Raising a 2-RDM bound without knowing the answer: 6 electrons in 7 orbitals of BeN⁻ at 2.10 Å

BeN⁻, with its nuclei 2.10 Å apart along z. We keep 6 electrons in 7 localized ROHF/cc-pVDZ orbitals of the triplet, and freeze the other 6. Filled in the mean field: 1 = s(Be), 2 = px(N). Half filled: 3 = σ(Be–N), 4 = py(N). Empty: 5 = py(Be), 6 = px(Be), 7 = σ*(Be–N).

H = Σ h_pq E_pq + ½ Σ (pq|rs)(E_pq E_rs − δ_qr E_ps), where E_pq = a_p†a_q + b_p†b_q, and a and b annihilate up and down electrons. Our bounds are for this finite model, defined by these rounded integrals, with h_pq = h_qp, (pq|rs) = (qp|rs) = (rs|pq) and all others zero. Repulsion integrals under 4 were replaced by their mean field. All energies are in millihartree.
h11 = −1251, h22 = −2134, h33 = −2160, h44 = −2211, h55 = −1197, h66 = −1241, h77 = −1403, h13 = −265, h17 = −98, h26 = 250, h37 = 240, h45 = 152
(11|11) = 328, (11|22) = 209, (11|33) = 226, (11|44) = 206, (11|55) = 325, (11|66) = 320, (11|77) = 307, (22|22) = 575, (22|33) = 517, (22|44) = 545, (22|55) = 235, (22|66) = 262, (22|77) = 341, (33|33) = 572, (33|44) = 543, (33|55) = 251, (33|66) = 267, (33|77) = 364, (44|44) = 636, (44|55) = 240, (44|66) = 252, (44|77) = 348, (55|55) = 361, (55|66) = 320, (55|77) = 324, (66|66) = 353, (66|77) = 326, (77|77) = 384
(12|12) = 5, (13|13) = 25, (15|15) = 66, (16|16) = 63, (17|17) = 42, (23|23) = 28, (24|24) = 29, (26|26) = 41, (27|27) = 13, (34|34) = 30, (35|35) = 5, (36|36) = 6, (37|37) = 67, (45|45) = 20, (47|47) = 13, (56|56) = 18, (57|57) = 23, (67|67) = 23
(11|13) = −17, (11|17) = −9, (11|26) = 24, (11|37) = 39, (11|45) = 15, (22|13) = 69, (22|17) = 25, (22|26) = −104, (22|37) = −100, (22|45) = −61, (33|13) = 76, (33|17) = 22, (33|26) = −86, (33|37) = −108, (33|45) = −59, (44|13) = 74, (44|17) = 24, (44|26) = −99, (44|37) = −111, (44|45) = −79, (55|13) = −4, (55|17) = 17, (55|26) = 17, (55|37) = 32, (55|45) = 16, (66|17) = 17, (66|26) = 17, (66|37) = 24, (66|45) = 7, (77|13) = 28, (77|17) = 25, (77|26) = −12, (77|45) = −7
(12|16) = 15, (12|23) = 6, (12|67) = 8, (13|17) = 21, (13|26) = −19, (13|37) = −24, (13|45) = −12, (14|15) = 10, (14|34) = 6, (14|57) = 6, (15|35) = −6, (15|47) = 6, (15|57) = 18, (16|27) = 9, (16|36) = −6, (16|67) = 17, (23|27) = −6, (23|36) = −6, (23|67) = 7, (24|25) = −5, (24|46) = −8, (24|56) = 4, (25|56) = 4, (26|37) = 41, (26|45) = 23, (27|67) = 4, (34|35) = −4, (34|47) = −7, (34|57) = 6, (35|57) = 5, (36|67) = 4, (37|45) = 29

We want a good lower bound on the energy E of the lowest triplet, and will compare with a trial state only at the end. The variational 2-RDM (two-electron reduced density matrix) lower bound, or bootstrap, is a semidefinite program. Its unknowns are the one- and two-body moments (expectation values), and it minimizes ⟨H⟩ under conditions that the true state meets. The moments that it finds, the minimizer, need not be those of any state. They can be taken real, and averaged over spin rotations and the changes of orbitals' signs that leave H unchanged. For an open shell, averaging over rotations makes the program smaller but the bound weaker. We start with the sum rules ⟨N⟩ = 6, ⟨E_pq N⟩ = 6⟨E_pq⟩ and ⟨S²⟩ = 2, and with ⟨O†O⟩ ≥ 0 for every O that removes two electrons (the P condition), adds two (Q) or moves one (G). At each step we try further conditions, going on to larger ones, up to a limit, if none gains much. We shortlist them by their results, and from that list keep the cheapest that gains at least two thirds as much as the best.

For orbital 1, say, α1 = a1†a1, β1 = b1†b1, α1′ = 1 − α1, n1 = E11, m1 = 2 − n1, q1 = n1 − 1, S1 is its spin, and z1, s1 and d1 project on zero, single and double occupation. Numbers are computed in floating point unless they are called proved. Proved bounds are rounded outwards. Unproved energies and gains can be off by 1 in their last digit, as we round them so that they add up. Working uses the printed numbers, an expectation value given without working uses the unrounded moments, and a 0 may be a small number rounded.

Step 1. P, Q and G give −6083.872. We show a few of the moments, rounded, in units of 10⁻⁴.
moment | meaning | minimizer
m2 | holes in px(N) | 7439
q3 | excess electrons in σ(Be–N) | 4538
m1 | holes in s(Be) | 2790
m2q3 | holes in px(N) times excess electrons in σ(Be–N) | 4090
m2q4 | holes in px(N) times excess electrons in py(N) | 2667
m1m2 | holes in s(Be) times holes in px(N) | 2544
S2·S4 | spin correlation of px(N) and py(N) | 1159
S3·S4 | spin correlation of σ(Be–N) and py(N) | 894
S2·S3 | spin correlation of px(N) and σ(Be–N) | 803
E51² | a pair from s(Be) to py(Be) | −3567
E61² | a pair from s(Be) to px(Be) | −3402
E62E54 | electrons from px(N) to px(Be) and from py(N) to py(Be) | −2376

Erdahl's T1 condition is ⟨O†O + OO†⟩ ≥ 0 for any sum O of products of three annihilators. The three-body terms cancel. T2 is like T1, but for products of a creator followed by two annihilators. The negative eigenvalues of the whole T1 matrix, over spin orbitals, add up to −9007 in those units, with most weight on products of the orbitals 126 (6%), 135 (6%), 136 (5%) and 145 (5%). Those of T2 add up to −40113, led by 5†45 (4%), 6†26 (4%), 6†46 (3%) and 5†25 (3%).

To find the numbered tests, we scan thousands of simple inequalities at the minimizer, and pick a few that it breaks, favouring short ones with a large estimated gain.

(1) The spin of px(Be) can't pair fully with px(N) and py(N) at once. They have spin j ≤ 1, and its product with a spin ½ is at least −(j + 1)/2. So S6·(S2 + S4) ≥ −s6.
⟨s6 + S2·S6 + S4·S6⟩ = 315 + (−406) + (−446) = −537, which is impossible.

(2) X = m2 − q4, or 3 less the electrons in px(N) and py(N), takes integer values, so X² ≥ X.
⟨X⟩ = ⟨m2 − q4⟩ = 7439 − 2116 = 5323
⟨X²⟩ = ⟨1 + m2 + 2 z2 − s4 − 2 m2q4⟩ = 10000 + 7439 + 2(71) − 7825 − 2(2667) = 4422
⟨½X(X − 1)⟩ = ½(4422) − ½(5323) = −450.5, which is impossible.

Braces limit O to some orbitals. Three sets in braces give the orbitals for each of O's three factors. Doublet or quartet limits O to that spin.
A condition's cost is its number of Lagrange multipliers: one for an equation or inequality, and r(r + 1)/2 for each spin block with r rows, which makes 3724 for P, Q and G. Its least eigenvalue is that of its matrix at the current minimizer, in the moments' units, with a row for each distinct product of operators. Its gain is the rise in the bound when we add it and solve again.
To search for good orbitals for a type of condition, we estimate the gains of many choices, solve with up to three of the most promising, and list the best. Other candidates may just take the orbitals of a numbered test. In all we solve with 13 conditions, and list 6.
condition | cost | least eigenvalue | gain
(1) alone | 1 | – | 0.545
(2) for every choice of orbitals | 21 | – | 0.432
quartet T2 on {1,3,7} | 45 | −167 | 0.967
T2 on {4,5,6}†{2,4}{5,6} | 378 | −327 | 2.120
T1 on {2,3,4}{2,3,4}{5,6,7} | 423 | −222 | 2.986
doublet T2 on {2,4,5,6}†{2,4}{5,6} | 528 | −195 | 0.987
We keep T2 on {4,5,6}†{2,4}{5,6}, and the bound rises to −6081.752.

Step 2. From here on we mostly pick moments that have changed a lot, or that a test below depends on.
moment | meaning | last minimizer | minimizer
S1·S4 | spin correlation of s(Be) and py(N) | 241 | −84
S3·S7 | spin correlation of σ(Be–N) and σ*(Be–N) | −339 | −343
S4·S6 | spin correlation of py(N) and px(Be) | −446 | −231
S4·S7 | spin correlation of py(N) and σ*(Be–N) | −3 | −57
E73E54 | electrons from σ(Be–N) to σ*(Be–N) and from py(N) to py(Be) | −1429 | −1596

The negative eigenvalues of T1 add up to −6862, led by 137 (6%), 126 (6%), 226 (6%) and 135 (6%). Those of T2 add up to −28876, led by 1†13 (3%), 7†37 (3%), 1†17 (3%) and 7†17 (3%).

(3) While σ*(Be–N) holds one electron, the other orbitals have spin ½ or 3/2, to make 1 in all. Then S7·S = ½(S² + S7² − (S − S7)²) is 1 or −½. So S7·S ≥ −½ s7.
⟨S7·S⟩ = ⟨¾ s7 + S1·S7 + S2·S7 + S3·S7 + S4·S7 + S5·S7 + S6·S7⟩ = ¾(218) + (−20) + (−122) + (−343) + (−57) + (−5) + (−6) = −389.5
⟨½ s7 + S7·S⟩ = ½(218) + (−389.5) = −280.5, which is impossible.

(4) The spin of σ(Be–N) can couple to σ*(Be–N) only while that holds one electron, and S3·S7 is −¾ in a singlet and ¼ in a triplet. So S3·S7 ≥ −¾ s7.
⟨¾ s7 + S3·S7⟩ = ¾(218) + (−343) = −179.5, which is impossible.

T2′ extends T2 by letting each of its two squares add its own single annihilators, on any of the same orbitals, to O. We can ask that a few orbitals have a positive reduced density matrix, with only the electron numbers and spins that the other orbitals can complete. Its higher moments are new unknowns, shared with any other condition on those orbitals. The Brillouin conditions are ⟨[H, E_pq]⟩ = 0, which holds in any eigenstate. A density matrix has a row for each allowed state. Higher moments are chosen to make the least eigenvalue as large as possible, even where kept conditions share them.
We solve with 18 conditions, and list 11.
condition | cost | least eigenvalue | gain
(3) alone | 1 | – | 0.219
(3) for every choice of orbitals | 7 | – | 0.219
density matrix of {3,7} | 15 | −31 | 0.733
Brillouin conditions | 21 | – | 0.002
(4) for every choice of orbitals | 42 | – | 0.467
doublet T2 on {1,3,7}†{1,3}{1,7} | 231 | −271 | 0.690
quartet T2 on {1,3,5,7} | 300 | −179 | 1.480
T1 on {2,3,4}{2,3,4}{5,6,7} | 423 | −199 | 1.781
T2′ on {6,7}†{6,7}{2,3,6} | 520 | −182 | 1.137
T2 on {1,6,7}†{1,7}{1,2,3} | 681 | −171 | 1.247
T1 on {2,3,4}{2,3,4}{2,3,5,6,7} | 685 | −213 | 2.082
We keep quartet T2 on {1,3,5,7}, and the bound rises to −6080.272.

Step 3.
moment | meaning | last minimizer | minimizer
d5 | py(Be) doubly occupied | 376 | 390
q3n7 | excess electrons in σ(Be–N) times electrons in σ*(Be–N) | −286 | −404
S1·S4 | spin correlation of s(Be) and py(N) | −84 | −231
S3·S7 | spin correlation of σ(Be–N) and σ*(Be–N) | −343 | −239
E62 | an electron from px(N) to px(Be) | 723 | 815

The negative eigenvalues of T1 add up to −7560, led by 126 (7%), 226 (5%), 445 (5%) and 135 (5%). Those of T2 add up to −26022, led by 6†26 (3%), 5†45 (3%), 1†13 (3%) and 4†16 (3%).

(5) W = 2 S4·S5 + S2·S5 vanishes unless py(Be) has an unpaired electron. If only orbital 4 has one too, W ≥ −3/2, and if only 2 has, W ≥ −¾. If both have, W is ¾ in the quartet and −¾ ± ½√3 in the doublets. So, rounding down, W ≥ −(13/8) s5.
⟨(13/8) s5 + 2 S4·S5 + S2·S5⟩ = (13/8)(840) + 2(−570) + (−368) = −143, which is impossible.

(6) X = q3 + n7, the electrons in σ(Be–N) and σ*(Be–N) less 1, takes integer values, so X² ≥ X.
⟨X⟩ = ⟨q3 + n7⟩ = 4411 + 742 = 5153
⟨X²⟩ = ⟨1 + n7 − s3 + 2 d7 + 2 q3n7⟩ = 10000 + 742 − 5419 + 2(173) + 2(−404) = 4861
⟨½X(X − 1)⟩ = ½(4861) − ½(5153) = −146, which is impossible.

We solve with 16 conditions, and list 10.
condition | cost | least eigenvalue | gain
density matrix of {3,7} | 15 | −30 | 0.493
(6) for every choice of orbitals | 21 | – | 0.442
density matrix of {2,4,5} | 104 | −16 | 1.095
T2′ on {1,3,7}†{1}{3,7} | 192 | −151 | 0.482
(5) for every choice of orbitals | 210 | – | 0.094
T2 on {6,7}†{3,7}{2,6,7} | 308 | −119 | 0.408
density matrices of {1,3,4}, {1,3,5}, {1,3,6} and {1,3,7} | 416 | −25 | 3.137
T1 on {2,3,4}{2,3,4}{2,3,5,6,7} | 685 | −237 | 2.126
T1 on {1,6,7}{1,2,3,7}{2,3,6,7} | 796 | −339 | 2.533
doublet T2 on {1,3,6,7}†{1,6}{1,3,7} | 990 | −197 | 0.608
We keep the density matrices of {1,3,4}, {1,3,5}, {1,3,6} and {1,3,7}, and the bound rises to −6077.135.

Step 4.
moment | meaning | last minimizer | minimizer
d6 | px(Be) doubly occupied | 415 | 425
m2n6 | holes in px(N) times electrons in px(Be) | 1770 | 1845
S1·S3 | spin correlation of s(Be) and σ(Be–N) | 156 | −58
S1·S4 | spin correlation of s(Be) and py(N) | −231 | 7
E31 | an electron from s(Be) to σ(Be–N) | 2074 | 2101

The negative eigenvalues of T1 add up to −5442, led by 226 (9%), 126 (8%), 116 (5%) and 115 (5%). Those of T2 add up to −19371, led by 6†26 (4%), 5†45 (4%), 2†15 (3%) and 1†12 (3%).

(7) W = 8 S2·S6 + 5 S4·S6 vanishes unless px(Be) has an unpaired electron. If only orbital 2 has one too, W ≥ −6, and if only 4 has, W ≥ −15/4. If both have, W is 13/4 in the quartet and −27/4 or ¼ in the doublets. So W ≥ −(27/4) s6.
⟨(27/4) s6 + 8 S2·S6 + 5 S4·S6⟩ = (27/4)(497) + 8(−310) + 5(−245) ≈ −350, which is impossible.

(8) This tests a diagonal element of T1 on px(N) and px(Be), with u = a2b2a6, writing (u,v) for ⟨u†v + vu†⟩.
(u,u) = ⟨α2β2α6 + α2′β2′α6′⟩ = ⟨α6 + α2′β2′ − α2′α6 − β2′α6⟩ = 674 + 61 − 565 − 358 = −188, which is impossible.

We solve with 15 conditions, and list 9.
condition | cost | least eigenvalue | gain
T1 on {2}{2}{6} | 1 | −187 | 0.404
density matrix of {2,4,6} | 104 | −13 | 1.169
(7) for every choice of orbitals | 210 | – | 0.231
T2 on {5,6}†{4,6}{2,4,5} | 308 | −59 | 0.243
density matrices of {1,2,3}, {1,2,6} and {2,4,5} | 312 | −16 | 2.115
T1 on {1,6,7}{1,2,3,7}{2,3,6,7} | 796 | −290 | 1.580
T2′ on {2,3,6,7}†{1,2,6}{1,2,6} | 1159 | −141 | 0.566
T1 on {2,4,6}{3,4,6}{2,3,5,7} | 1217 | −260 | 1.947
quartet T2 on {1,2,4,5,6} | 1275 | −122 | 0.782
We keep the density matrices of {1,2,3}, {1,2,6} and {2,4,5}, and the bound rises to −6075.020.

Step 5.
moment | meaning | last minimizer | minimizer
m2q3 | holes in px(N) times excess electrons in σ(Be–N) | 3795 | 4484
q3n6 | excess electrons in σ(Be–N) times electrons in px(Be) | 615 | 507
S1·S2 | spin correlation of s(Be) and px(N) | 263 | 22
S1·S4 | spin correlation of s(Be) and py(N) | 7 | 141
E51² | a pair from s(Be) to py(Be) | −3243 | −3393

The negative eigenvalues of T1 add up to −4456, led by 115 (6%), 246 (6%), 226 (5%) and 245 (4%). Those of T2 add up to −15416, led by 6†26 (4%), 5†45 (3%), 6†27 (2%) and 6†36 (2%).

(9) This tests the amplitude for moving two electrons from px(N) and σ*(Be–N) to σ(Be–N) and px(Be) with the T1 operators u = a2b2a7, v = a2b3a6 and w = b2a3a6.
(u,u) = ⟨α2β2α7 + α2′β2′α7′⟩ = ⟨α7 + α2′β2′ − α2′α7 − β2′α7⟩ = 340 + 77 − 204 − 129 = 84
(v,v) = ⟨α2β3α6 + α2′β3′α6′⟩ = ⟨α2′ − α2′β3 − α2′α6 + β3α6⟩ = 3786 − 3254 − 444 + 489 = 577
(w,w) = ⟨β2α3α6 + β2′α3′α6′⟩ = ⟨β2′ − β2′α3 − β2′α6 + α3α6⟩ = 3786 − 3254 − 237 + 419 = 714
(u,v) = ⟨a6†b3†b2a7⟩ = −72
(u,w) = ⟨−a3†a6†a7a2⟩ = 214
(v,w) = ⟨−a2†b3†b2a3⟩ = 481
For O = 3u + 2v − 2w, (O,O) = 9(84) + 4(577) + 4(714) + 12(−72) − 12(214) − 8(481) = −1360, which is impossible.

We solve with 15 conditions, and list 7.
condition | cost | least eigenvalue | gain
T1 on {2,3,6,7} | 220 | −123 | 0.225
density matrices of {1,2,4}, {1,2,5}, {1,2,7} and {1,4,5} | 416 | −7.3 | 0.746
T1 on {3,4}{2,3,4}{3,4,5,6,7} | 520 | −121 | 0.903
T1 on {2,4,6}{3,4,6}{2,3,5,7} | 1217 | −155 | 1.214
quartet T2 on {1,2,3,6,7} | 1275 | −116 | 0.504
T2 on {2,4,5,6}†{2,6}{2,4,5,6} | 1386 | −94 | 0.213
doublet T2 on {2,4,5,6}†{2,4,5}{2,4,6} | 1596 | −110 | 0.419
We keep T1 on {3,4}{2,3,4}{3,4,5,6,7}, and the bound rises to −6074.117.

Step 6.
moment | meaning | last minimizer | minimizer
m1 | holes in s(Be) | 2473 | 2391
S1·S4 | spin correlation of s(Be) and py(N) | 141 | 170
S2·S6 | spin correlation of px(N) and px(Be) | −311 | −255
S3·S5 | spin correlation of σ(Be–N) and py(Be) | −74 | −33
E32E67 | electrons from px(N) to σ(Be–N) and from σ*(Be–N) to px(Be) | −573 | −430

The negative eigenvalues of T1 add up to −3109, led by 115 (8%), 156 (7%), 226 (6%) and 116 (5%). Those of T2 add up to −12536, led by 6†26 (5%), 5†45 (4%), 1†16 (3%) and 1†14 (3%).

(10) While s(Be) holds one electron, the other orbitals have spin ½ or 3/2, to make 1 in all. Then S1·S = ½(S² + S1² − (S − S1)²) is 1 or −½. So S1·S ≤ s1.
⟨S1·S⟩ = ⟨¾ s1 + S1·S2 + S1·S3 + S1·S4 + S1·S5 + S1·S6 + S1·S7⟩ = ¾(911) + 19 + (−26) + 170 + 85 + 53 + 6 ≈ 990
⟨s1 − S1·S⟩ = 911 − 990 = −79, which is impossible.

We solve with 20 conditions, and list 11.
condition | cost | least eigenvalue | gain
(10) alone | 1 | – | 0.023
(10) for every choice of orbitals | 7 | – | 0.023
Brillouin conditions | 21 | – | 0.053
T1 on {2,4,6}{3,4,6}{2,3,5,7} | 1217 | −62 | 0.323
quartet T2 on {1,2,3,6,7} | 1275 | −82 | 0.389
density matrices of {1,3,4,5} and {2,4,5,6} | 1756 | −5.8 | 4.338
T2 on {2,4,5,6}†{2,5,6}{2,4,5,6} | 2130 | −109 | 0.408
T2′ on {1,4,6}†{1,4,6}{2,4,5} | 2191 | −114 | 0.255
T1 on {1,3,4,5,6,7} | 2695 | −133 | 1.043
T2 on {2,4,5,6,7}†{2,3,4}{5,6,7} | 5130 | −61 | 0.322
quartet T2 on {1,2,5,6,7}†{1,3,4,5,6,7}{2,3,4,5,6,7} | 5565 | −104 | 1.379
We keep the density matrices of {1,3,4,5} and {2,4,5,6}, and the bound rises to −6069.779.

We stop here, at our limit of six steps.

How much is still missing? The bound has risen by 14.093, while the sum of T2's negative eigenvalues, in units of 10⁻³, has gone from −4011 to −712. But that sum can't see what T2 itself misses, so a small one doesn't mean a small gap. To know, we need an upper bound.
A configuration lists the number of electrons in each orbital. The upper bound comes from a trial state, here the lowest triplet eigenvector, at −6051.717. Its main configurations, with their weights rounded down, are 2121000 90.9%, 0121200 2.5%, 0121020 2.2%, 2111001 1.1%, 2101002 0.66%, 2021010 0.46%. So the gap was 32.155 and is now 18.062, with 44% of it closed.

These six additions cost 3682. Leaving out each addition in turn would lose 0.000, 0.000, 1.934, 0.736, 0.218 and 4.338. So T2 on {4,5,6}†{2,4}{5,6}, for one, could now be dropped. For comparison, P, Q and G would leave 22.669 with all of T1 at a cost of 6958, or 5.602 with all of T2′ at a cost of 74781.

For the member of the multiplet with Sz = S, which S₊ annihilates, instead of the average over rotations, P, Q and G alone would cost 10675 and leave an energy gap of 15.056.

For the conditions that we kept, the Lagrange multipliers write H as a constant plus terms with nonnegative expectation values (a sum-of-squares certificate, too long to print). Rounding them and the trial state, checking in exact arithmetic and rounding the result outwards proves −6069.780 ≤ E ≤ −6051.717.
Evaluating the certificate in the trial state shows where the remaining gap is, rounded so as to add up: 1.358 in P, 0.979 in Q, 11.007 in G, 1.822 in the density matrices of {1,3,4}, {1,3,5}, {1,3,6} and {1,3,7}, 0.585 in the density matrices of {1,2,3}, {1,2,6} and {2,4,5}, 0.585 in T1 on {3,4}{2,3,4}{3,4,5,6,7} and 1.726 in the density matrices of {1,3,4,5} and {2,4,5,6}. The other conditions have under 0.001 each.